Uncertainty principles compared for a quartic potential with a 1/r⁴ core in three dimensions

(a) A particle in three dimensions has H = −∇² + V with V = r⁴ + 1/(2r⁴) (ħ²/2m = 1). E₀ is its lowest energy. Find which inequalities for the kinetic energy T bound E₀, and how well.
(b) As in (a), with V = 2r⁴ + 1/(2r⁴).
(c) As in (a), with V = 4r⁴ + 1/(2r⁴).

Bounds are rounded outwards (lower ones down, upper ones up). Gaps and percentages come from the rounded numbers as printed.

(a) The ground state has no node, so work among radial states. Here ∇²ψ = ψ″ + 2ψ′/r, with weight r².

The radial field r^q has divergence (q + 2)r^(q − 1), so Cauchy–Schwarz gives 4T⟨r^(2q)⟩ ≥ (q + 2)²⟨r^(q − 1)⟩². The power means ⟨r^k⟩^(1/k) grow with k.

Hardy, q = −1. T ≥ (1/4)⟨1/r²⟩, so H ≥ U = r⁴ + 1/(4r²) + 1/(2r⁴), and
  r⁴(U − 5/3) = r⁸ − 5r⁴/3 + r²/4 + 1/2 = r²(r² − 5/6)²(r² + 5/3) + (5/12)(r² − 49/45)² + 29/4860 ≥ 0
gives E₀ ≥ 5/3 > 1.66.

Coulomb, q = 0. With s = 1/⟨1/r⟩, T ≥ 1/s², while ⟨r⁴⟩ ≥ s⁴ and ⟨1/r⁴⟩ ≥ 1/s⁴. So ⟨H⟩ ≥ F = s⁴ + 1/s² + 1/(2s⁴), and
  s⁴(F − 5/2) = s⁸ − 5s⁴/2 + s² + 1/2 = (s² − 1)²(s⁴ + 2s² + 1/2) ≥ 0
gives E₀ ≥ 5/2 = 2.5.

Heisenberg, q = 1. With s = √⟨r²⟩, T ≥ 9/(4s²), while ⟨r⁴⟩ ≥ s⁴ and ⟨1/r⁴⟩ ≥ 1/s⁴. So ⟨H⟩ ≥ F = s⁴ + 9/(4s²) + 1/(2s⁴), and
  s⁴(F − 29/8) = s⁸ − 29s⁴/8 + 9s²/4 + 1/2 = s²(s² − 7/6)²(s² + 7/3) + (11/24)(s² − 100/99)² + 173/5346 ≥ 0
gives E₀ ≥ 29/8 > 3.62.

Upper bound. The mean energy of any trial state is at least E₀. Take ψ = φ = r² e^(−5r²/4), so that ψ′/φ = 2/r − 5r/2. Averaging over the normalized φ², ⟨rⁿ⁺²⟩/⟨rⁿ⟩ = (n + 7)/5, so ⟨1/r⁴⟩ = 5/3, ⟨1/r²⟩ = 1, ⟨r²⟩ = 7/5 and ⟨r⁴⟩ = 63/25. Then
  kinetic = ⟨25r²/4 − 10 + 4/r²⟩ = 35/4 − 10 + 4 = 11/4
  potential = ⟨r⁴ + 1/(2r⁴)⟩ = 63/25 + 5/6 = 503/150
and E₀ ≤ 11/4 + 503/150 = 1831/300 < 6.11.

So 3.62 ≤ E₀ ≤ 6.11, a gap of 54% of the zero-point energy (4.62). Numerically (uncertified) E₀ ≈ 6.039. On the same scale the lower bounds 1.66, 2.50 and 3.62 miss it by 95%, 77% and 52%, and the upper by 1.5%.

(b) Hardy, q = −1. T ≥ (1/4)⟨1/r²⟩, so H ≥ U = 2r⁴ + 1/(4r²) + 1/(2r⁴), and
  r⁴(U − 7/3) = 2r⁸ − 7r⁴/3 + r²/4 + 1/2 = (r² − 3/4)²(2r⁴ + 3r² + 13/24) + (1/2)(r² − 5/8)² ≥ 0
gives E₀ ≥ 7/3 > 2.33.

Coulomb, q = 0. With s = 1/⟨1/r⟩, T ≥ 1/s², while ⟨r⁴⟩ ≥ s⁴ and ⟨1/r⁴⟩ ≥ 1/s⁴. So ⟨H⟩ ≥ F = 2s⁴ + 1/s² + 1/(2s⁴), and
  s⁴(F − 33/10) = 2s⁸ − 33s⁴/10 + s² + 1/2 = (s² − 5/6)²(2s⁴ + 10s²/3 + 67/360) + (49/72)(s² − 31/42)² ≥ 0
gives E₀ ≥ 33/10 = 3.3.

Heisenberg, q = 1. With s = √⟨r²⟩, T ≥ 9/(4s²), while ⟨r⁴⟩ ≥ s⁴ and ⟨1/r⁴⟩ ≥ 1/s⁴. So ⟨H⟩ ≥ F = 2s⁴ + 9/(4s²) + 1/(2s⁴), and
  s⁴(F − 75/16) = 2s⁸ − 75s⁴/16 + 9s²/4 + 1/2 = s²(s² − 11/12)²(2s² + 11/3) + (17/48)(s² − 359/306)² + 3311/264384 ≥ 0
gives E₀ ≥ 75/16 > 4.68.

Upper bound. Take ψ = φ = r² e^(−5r²/3), so that ψ′/φ = 2/r − 10r/3. Averaging over the normalized φ², ⟨rⁿ⁺²⟩/⟨rⁿ⟩ = 3(n + 7)/20, so ⟨1/r⁴⟩ = 80/27, ⟨1/r²⟩ = 4/3, ⟨r²⟩ = 21/20 and ⟨r⁴⟩ = 567/400. Then
  kinetic = ⟨100r²/9 − 40/3 + 4/r²⟩ = 35/3 − 40/3 + 16/3 = 11/3
  potential = ⟨2r⁴ + 1/(2r⁴)⟩ = 567/200 + 40/27 = 23309/5400
and E₀ ≤ 11/3 + 23309/5400 = 43109/5400 < 7.99.

So 4.68 ≤ E₀ ≤ 7.99, a gap of 56% of the zero-point energy (5.91). Numerically (uncertified) E₀ ≈ 7.911. On the same scale the lower bounds 2.33, 3.30 and 4.68 miss it by 94%, 78% and 55%, and the upper by 1.3%.

(c) Hardy, q = −1. T ≥ (1/4)⟨1/r²⟩, so H ≥ U = 4r⁴ + 1/(4r²) + 1/(2r⁴), and
  r⁴(U − 97/30) = 4r⁸ − 97r⁴/30 + r²/4 + 1/2 = (r² − 5/8)²(4r⁴ + 5r² + 43/80) + (11/12)(r² − 9/16)² ≥ 0
gives E₀ ≥ 97/30 > 3.233.

Coulomb, q = 0. With s = 1/⟨1/r⟩, T ≥ 1/s², while ⟨r⁴⟩ ≥ s⁴ and ⟨1/r⁴⟩ ≥ 1/s⁴. So ⟨H⟩ ≥ F = 4s⁴ + 1/s² + 1/(2s⁴), and
  s⁴(F − 35/8) = 4s⁸ − 35s⁴/8 + s² + 1/2 = (s² − 2/3)²(4s⁴ + 16s²/3 + 113/144) + (25/144)(s² − 14/15)² ≥ 0
gives E₀ ≥ 35/8 = 4.375.

Heisenberg, q = 1. With s = √⟨r²⟩, T ≥ 9/(4s²), while ⟨r⁴⟩ ≥ s⁴ and ⟨1/r⁴⟩ ≥ 1/s⁴. So ⟨H⟩ ≥ F = 4s⁴ + 9/(4s²) + 1/(2s⁴), and
  s⁴(F − 61/10) = 4s⁸ − 61s⁴/10 + 9s²/4 + 1/2 = (s² − 3/4)²(4s⁴ + 6s² + 11/28) + (9/35)(s² − 25/24)² ≥ 0
gives E₀ ≥ 61/10 = 6.1.

Upper bound. Take ψ = φ = r² e^(−2r²), so that ψ′/φ = 2/r − 4r. Averaging over the normalized φ², ⟨rⁿ⁺²⟩/⟨rⁿ⟩ = (n + 7)/8, so ⟨1/r⁴⟩ = 64/15, ⟨1/r²⟩ = 8/5, ⟨r²⟩ = 7/8 and ⟨r⁴⟩ = 63/64. Then
  kinetic = ⟨16r² − 16 + 4/r²⟩ = 14 − 16 + 32/5 = 22/5
  potential = ⟨4r⁴ + 1/(2r⁴)⟩ = 63/16 + 32/15 = 1457/240
and E₀ ≤ 22/5 + 1457/240 = 2513/240 < 10.471.

So 6.100 ≤ E₀ ≤ 10.471, a gap of 58% of the zero-point energy (7.56). Numerically (uncertified) E₀ ≈ 10.3892. On the same scale the lower bounds 3.233, 4.375 and 6.100 miss it by 95%, 80% and 57%, and the upper by 1.1%.